The one-dimensional soft-Coulomb model of [He–H–He]⁺

Four electrons on a continuous line repel by w(r) = 1/√(r² + 1), in atomic units. Fixed nuclei of charges 2, 1 and 2 at x = −1.5, 0 and 1.5 attract each with v(x) = −2/√((x + 1.5)² + 1) − 1/√(x² + 1) − 2/√((x − 1.5)² + 1). E is the lowest singlet, and E′ the lowest triplet. Nuclear repulsion is not included.

Bounds, including those on v, orbital energies and Onsager's cost, are rounded outwards (lower ones down, upper ones up). Gaps and the percentage recovered come from the printed numbers.

Cutting the line at ±12 with Neumann conditions can only lower E, and v ≥ −0.421 outside. With one, two, three or four electrons out there, their repulsion dropped and the rest bounded as below, the energy is at least −7.014 − 0.421 = −7.435, −5.441 − 2 × 0.421 = −6.283, −3.045 − 3 × 0.421 = −4.308 or −4 × 0.421 = −1.684. So a lower bound for |x| < 12 holds on the whole line, up to −7.435.

At the nuclei, v(0) = −2/√3.25 − 1 − 2/√3.25 = −3.219 and v(1.5) = −2/√10 − 1/√3.25 − 2 = −3.187. Inside the cuts, orbitals 1 to 6 have energies of at least −3.045, −2.575, −1.949, −1.424, −1.074, −0.822. Dropping w gives E ≥ −2 × 3.045 − 2 × 2.575 = −11.240.

Onsager: w is positive definite, so the four electrons with countercharges 1.3, 0.9 and 1.3 at −1.5, 0 and 1.5 have energy ≥ 0, self-terms included. In place of their repulsion, v becomes −0.7/√((x + 1.5)² + 1) − 0.1/√(x² + 1) − 0.7/√((x − 1.5)² + 1), at a cost of ½(4 + 1.3² + 0.9² + 1.3²)w(0) + 2.34w(1.5) + 1.69w(3) ≤ 5.928. The new levels inside the cuts give E ≥ −2 × 0.826 − 2 × 0.580 − 5.928 = −8.740, recovering 79% of w's effect (about 3.18).

A preliminary trial state gives E ≤ −8.05. Bazley's inequality w ≥ P[P(w + c)⁻¹P]⁻¹P − c holds for any projection P and shift c > 0. If P keeps the orbital products with energy under the cutoff −8.05 + 6c, all others stay at or above −8.05, and a finite matrix gives the bound. Projected singly, the pairs in the orbitals (1,1,2,2), even or odd under exchange, would trade means for harmonic means:
pair | number | ⟨w⟩ | 1/⟨1/(w + 0.1)⟩ − 0.1
(1,1) even | 1 | 0.696 | 0.626
(1,2) odd | 3 | 0.595 − 0.143 ≈ 0.452 | 0.413
(1,2) even | 1 | 0.595 + 0.143 ≈ 0.738 | 0.677
(2,2) even | 1 | 0.579 | 0.470
First order is about −11.240 + 0.696 + 3 × 0.452 + 0.738 + 0.579 ≈ −7.871. The cutoff −7.45 keeps 116 singlets and gives −8.071. The best trial state's main configurations in the first eight orbitals have these uncertified weights.
orbitals | energy | in that matrix's lowest state | in the best trial state
(1,1,2,2) | −2 × 3.045 − 2 × 2.575 = −11.240 | 0.8396 | 0.8357
(1,1,2,4) | −2 × 3.045 − 2.575 − 1.424 = −10.089 | 0.0761 | 0.0785
(1,2,2,3) | −3.045 − 2 × 2.575 − 1.949 = −10.144 | 0.0741 | 0.0742
(1,1,3,3) | −2 × 3.045 − 2 × 1.949 = −9.988 | 0.0069 | 0.0073
(1,2,3,4) | −3.045 − 2.575 − 1.949 − 1.424 = −8.993 | 0.0007 | 0.0008
(1,2,2,5) | −3.045 − 2 × 2.575 − 1.074 = −9.269 | 0.0007 | 0.0007
(1,2,3,6) | −3.045 − 2.575 − 1.949 − 0.822 = −8.391 | 0.0002 | 0.0003
all others | – | 0.0017 | 0.0025

Rayleigh–Ritz with walls at ±12 gives upper bounds, and gaps are relative to w's effect, 3.18.
c | cutoff | Neumann states | lower | upper | gap | time
0.1 | −7.45 | 116 | −8.071 | −8.057 | 0.44% | 80 ms
0.3 | −6.25 | 371 | −8.0636 | −8.0592 | 0.14% | 0.18 s
0.5 | −5.05 | 956 | −8.0615 | −8.0596 | 0.060% | 0.56 s
With fewer states, Neumann cuts at ±3 give −8.316 inside but only −9.209 outside, and walls there give −7.705. Neumann cuts at ±5 give −8.066 inside and −8.065 outside, and walls there give −8.054. Altogether −8.0615 ≤ E ≤ −8.0596.

The same method encloses the other state.
state | bound without w (inside the cuts) | main orbitals and weight | lower | upper | minus E
lowest triplet | −10.614 | (1,1,2,3), 78% | −7.6537 | −7.6491 | [0.4059, 0.4124]

Moving the three nuclei gives:
spacings | nuclear repulsion | that plus E | E′ − E
0.5, 0.5 | 4w(0.5) + 4w(1) = 6.4061 | [−2.9737, −2.9704] | [0.3645, 0.3750]
1, 1 | 4w(1) + 4w(2) = 4.6173 | [−4.1232, −4.1175] | [0.4067, 0.4182]
1.5, 1.5 | 4w(1.5) + 4w(3) = 3.48371 | [−4.5778, −4.5758] | [0.4059, 0.4124]
2, 2 | 4w(2) + 4w(4) = 2.7590 | [−4.7141, −4.7104] | [0.3664, 0.3763]
3, 3 | 4w(3) + 4w(6) = 1.9225 | [−4.6868, −4.6807] | [0.2587, 0.2720]
So along this path the total has a local minimum between (1.5, 1.5) and (3, 3).